Weighted clusters for the mixed-spin (1/2, 1) XXZ model on the pendant-spin NbO net, J = (1, 0.5), Δ = −0.25

Spins 1/2 (A sites) and 1 (B sites) sit on the infinite NbO net with one extra site hanging from every site. Its 3D cell has six sites (A1 to A3, B1 to B3), and A2(−1,−1,0) is A2 shifted by (−1,−1,0) cells. Each cell's nine bonds form two symmetry classes:
class 1, J₁ = 1: A1–A2, A1–A2(−1,−1,0), A1–A3(−1,0,0), A1–A3(0,0,1), A2–A3, A2–A3(0,1,1) (making a connected net)
class 2, J₂ = 0.5: A1–B1, A2–B2, A3–B3 (to the pendant sites, making dimers)
H = Σ J (SˣᵢSˣⱼ + SʸᵢSʸⱼ + Δ SᶻᵢSᶻⱼ) counts each bond once, with Δ = −0.25 and ħ = 1. Bound the ground-state energy per site, e.

Bounds are rounded outwards (lower ones down, upper ones up), and the levels in the term-by-term sum down. Unless stated otherwise, gaps and percentages come from the printed numbers.

Let t₁, t₂ be the means of ⟨SˣSˣ + SʸSʸ⟩ over each class and z₁, z₂ those of ⟨SᶻSᶻ⟩ over each class. Then e = t₁ + 0.25 t₂ − 0.25 z₁ − 0.0625 z₂. One bond splits by its total Sᶻ, with levels −0.4375, 0.5625, −0.0625 in class 1; 0.03125 ± √(129/1024), −0.0625 in class 2. Term by term, e ≥ −0.4375 − (1/2) × 0.3237 > −0.5994.

Any state bounds e from above. These repeat a unit along the given cell vectors, perhaps with commuting or disjoint gates on top, so that interval arithmetic can evaluate them on the infinite lattice.
optimized unit | repeated by | e ≤
twelve unentangled spins | (1,1,0) (1,0,1) (0,1,1) | −0.375 + 10⁻⁶
twelve spins with 18 commuting gates exp(−iθSᶻSᶻ), one a bond, in local axes | (1,1,0) (1,0,1) (0,1,1) | −0.3874
one 12-site cluster | (1,1,0) (1,0,1) (0,1,1) | −0.3839
one 12-site cluster joined by two 4-site gates | (1,1,0) (1,0,1) (0,1,1) | −0.3868

For Anderson's cluster bound, spread one cell's total couplings, 6 for t₁, 1.5 for t₂, −1.5 for z₁ and −0.375 for z₂, over the matching terms in a cluster, to make an operator W. Averaged over its symmetry copies, ⟨W⟩ = 6e in the ground state, so e ≥ λ/6 for its lowest eigenvalue λ. The weights can be tuned, and other terms added with weights that cancel over equivalent places, since neither changes that average. These are six of 35 clusters tried with tuned weights, each the best trade-off of bound and simplicity in its size range, except V, picked as a weaker contrast:
I, A1 with four of its five neighbours: A1, A2(−1,−1,0), A3(−1,0,0), A3(0,0,1), B1
II, A1 with its five neighbours: A1, B1, A2, A3(−1,0,0), A3(0,0,1), A2(−1,−1,0)
III, a class-1 bond with six of its eight neighbours: A1, A2, B1, B2, A3, A3(−1,0,0), A3(0,0,1), A3(0,1,1)
IV, a class-1 bond with its eight neighbours: A1, A2, B1, B2, A1(1,1,0), A2(−1,−1,0), A3, A3(−1,0,0), A3(0,0,1), A3(0,1,1)
V, A1 with its five neighbours and four further sites: A1, B1, A2, A3(−1,0,0), A3(0,0,1), A2(−1,−1,0), A1(1,1,0), A1(−1,−1,0), A1(1,0,1), A1(−1,0,−1)
VI, a class-1 bond with its eight neighbours and three further sites: A1, A2, B1, A3(−1,0,0), A3(0,0,1), B2, A3, A3(0,1,1), A1(1,1,0), A2(−1,−1,0), B1(1,1,0), A3(0,1,0), A3(1,1,1)

The table has certified lower bounds on e, with the number of free weights in brackets. The gap is from a row's best bound to the best trial state's energy, relative to that energy's magnitude, 0.3874.
cluster | sites | bonds by class | equal weights | tuned weights | added one- and two-site terms | added three-site terms | gap | seconds
I | 5 | 3+1 | −0.4318 | −0.4318 (2) | −0.4318 (4) | −0.4318 (6) | 11% | 0.2
II | 6 | 4+1 | −0.4177 | none free | none free | none free | 7.8% | 0.1
III | 8 | 5+2 | −0.4193 | −0.4123 (2) | −0.4113 (4) | −0.4113 (6) | 6.2% | 1
IV | 10 | 7+2 | −0.4123 | −0.4048 (4) | −0.4043 (12) | −0.4043 (20) | 4.4% | 3
V | 10 | 8+1 | −0.4405 | −0.4114 (2) | −0.4083 (4) | none free | 5.4% | 0.9
VI | 13 | 9+3 | −0.4105 | −0.4016 (14) | −0.3991 (67)* | not run | 3.0% | 62
A * marks a search that stopped early. On VI, tuned weights close 39% of the gap from −0.4105 and added one- and two-site terms 11%.

Number the sites of VI from 1 to 13. Each row's terms share its weight evenly.
for | terms | equal weight | mean in a ground state of that W | tuned weight
t₁ | 1–2 | 2/3 | −0.233 | 2.88
t₁ | 1–4, 1–5 | 4/3 | −0.294 | 0.34
t₁ | 1–10 | 2/3 | −0.294 | 0.18
t₁ | 2–7, 2–8 | 4/3 | −0.295 | 0.28
t₁ | 2–9 | 2/3 | −0.236 | 2.17
t₁ | 9–12, 9–13 | 4/3 | −0.304 | 0.15
t₂ | 1–3 | 0.5 | −0.564 | 0.53
t₂ | 2–6 | 0.5 | −0.565 | 0.6
t₂ | 9–11 | 0.5 | −0.577 | 0.37
z₁ | 1–2 | −1/6 | −0.017 | −2.13
z₁ | 1–4, 1–5 | −1/3 | −0.045 | 0.56
z₁ | 1–10 | −1/6 | −0.045 | 0.27
z₁ | 2–7, 2–8 | −1/3 | −0.046 | 0.86
z₁ | 2–9 | −1/6 | −0.019 | −1.53
z₁ | 9–12, 9–13 | −1/3 | −0.056 | 0.47
z₂ | 1–3 | −0.125 | −0.068 | −0.14
z₂ | 2–6 | −0.125 | −0.069 | −0.125
z₂ | 9–11 | −0.125 | −0.082 | −0.11
Equal weights let t₁ be −0.304 on 9–12 but −0.233 on the equivalent 1–2. Tuning gives these two terms the weights 0.075 and 2.9, and both means become −0.276 in a mixture of the tuned W's lowest states. For total Sᶻ = 0, 1, 2, 3, 4, W's lowest levels are −2.4093, −2.4054, −2.3905, −2.3553, −2.2853, and no other sector goes below the least of them. With these rounded weights, interval Cholesky factorization proves W ≥ −2.4093, so e ≥ −0.4016.

That optimum still tells apart operators that the lattice makes equivalent. Added terms equalize the sets (a), (b) and (c) in turn, each the best of up to four tried, using 15 of the 53 further free weights.
set | added terms | mean just before its turn | weight
(a) | SˣSˣ + SʸSʸ on 1–6 | 0.518 | 0.21
(a) | SˣSˣ + SʸSʸ on 2–3 | 0.511 | −0.18
(a) | SˣSˣ + SʸSʸ on 2–11 | 0.501 | −0.33
(a) | SˣSˣ + SʸSʸ on 3–4, 3–5 | 0.542 | 0.12
(a) | SˣSˣ + SʸSʸ on 3–10 | 0.542 | 0.03
(a) | SˣSˣ + SʸSʸ on 6–7, 6–8 | 0.535 | 0.08
(a) | SˣSˣ + SʸSʸ on 6–9 | 0.526 | 0.08
(a) | SˣSˣ + SʸSʸ on 11–12, 11–13 | 0.545 | −0.01
(b) | SˣSˣ + SʸSʸ on 1–7, 1–8 | 0.258 | 0.4
(b) | SˣSˣ + SʸSʸ on 2–4, 2–5 | 0.252 | 0.01
(b) | SˣSˣ + SʸSʸ on 2–12, 2–13 | 0.244 | −0.56
(b) | SˣSˣ + SʸSʸ on 4–10, 5–10 | 0.268 | 0.13
(b) | SˣSˣ + SʸSʸ on 7–9, 8–9 | 0.263 | 0.02
(c) | SˣSˣ + SʸSʸ on 1–9 | 0.262 | 0.14
(c) | SˣSˣ + SʸSʸ on 2–10 | 0.256 | −0.19
(c) | SˣSˣ + SʸSʸ on 4–5 | 0.274 | 0.09
(c) | SˣSˣ + SʸSʸ on 7–8 | 0.259 | −0.02
(c) | SˣSˣ + SʸSʸ on 12–13 | 0.257 | −0.02
The 18 earlier weights are now 3.55, 0.99, 0.11, 0.69, 0.98, −0.32, 0.25, 1.16, 0.09, −2.67, −0.41, 0.18, 1.14, −0.17, 0.43, 0.01, −0.33, −0.055. With this rounding, W ≥ −2.3991, so e ≥ −0.3999, a gain of 0.0017. With unrounded weights, the three steps bring 46%, 44% and 9% of the gain (99% in all, owing to rounding). The table's −0.3991 comes from a separate certificate, with all 67 free weights tuned to seven decimals.

The best lower bound is the table's entry for VI with added one- and two-site terms, whose certificate isn't printed. So −0.3991 ≤ e ≤ −0.3874, which is 0.0124 to 0.0241 below the unentangled state's −0.375. Quantum Monte Carlo on 1296 sites at temperature 1/20 gives an uncertified −0.3881 ± 0.0002, 94% of the way from the lower bound to the upper.
uncertified mean | optimum of cluster VI | best trial state | difference × coefficient in e
t₁ | −0.2718 | −0.2629 | 0.0089
t₂ | −0.5481 | −0.5308 | 0.0043
z₁ | −0.0267 | −0.0224 | −0.0011
z₂ | −0.0527 | −0.0408 | −0.0007
The last column adds up to 0.0114, which differs from cluster VI's gap of 0.0117 as its optimum's means are only approximate.

Retuning cluster IV, without added terms, at other values of Δ gives these bounds, beside its uncertified means:
Δ | e ≥ | t₁ | t₂ | z₁ | z₂
−0.85 | −0.3803 | −0.27 | −0.55 | −0.02 | −0.05
−0.65 | −0.3879 | −0.28 | −0.55 | −0.03 | −0.05
−0.45 | −0.3960 | −0.28 | −0.55 | −0.03 | −0.05
−0.05 | −0.4144 | −0.28 | −0.56 | −0.04 | −0.06
0.15 | −0.4252 | −0.28 | −0.56 | −0.04 | −0.07
0.55 | −0.4513 | −0.27 | −0.55 | −0.05 | −0.09
Used as a trial state at another Δ, the original ground state has energy e + (z₁ + 0.25 z₂)(Δ + 0.25), which can't be below that row's bound. Since e ≤ −0.3874, Δ = 0.55 gives z₁ + 0.25 z₂ ≥ (−0.4513 + 0.3874)/0.8 ≥ −0.080 and Δ = −0.85 gives z₁ + 0.25 z₂ ≤ (−0.3803 + 0.3874)/(−0.6) ≤ −0.011.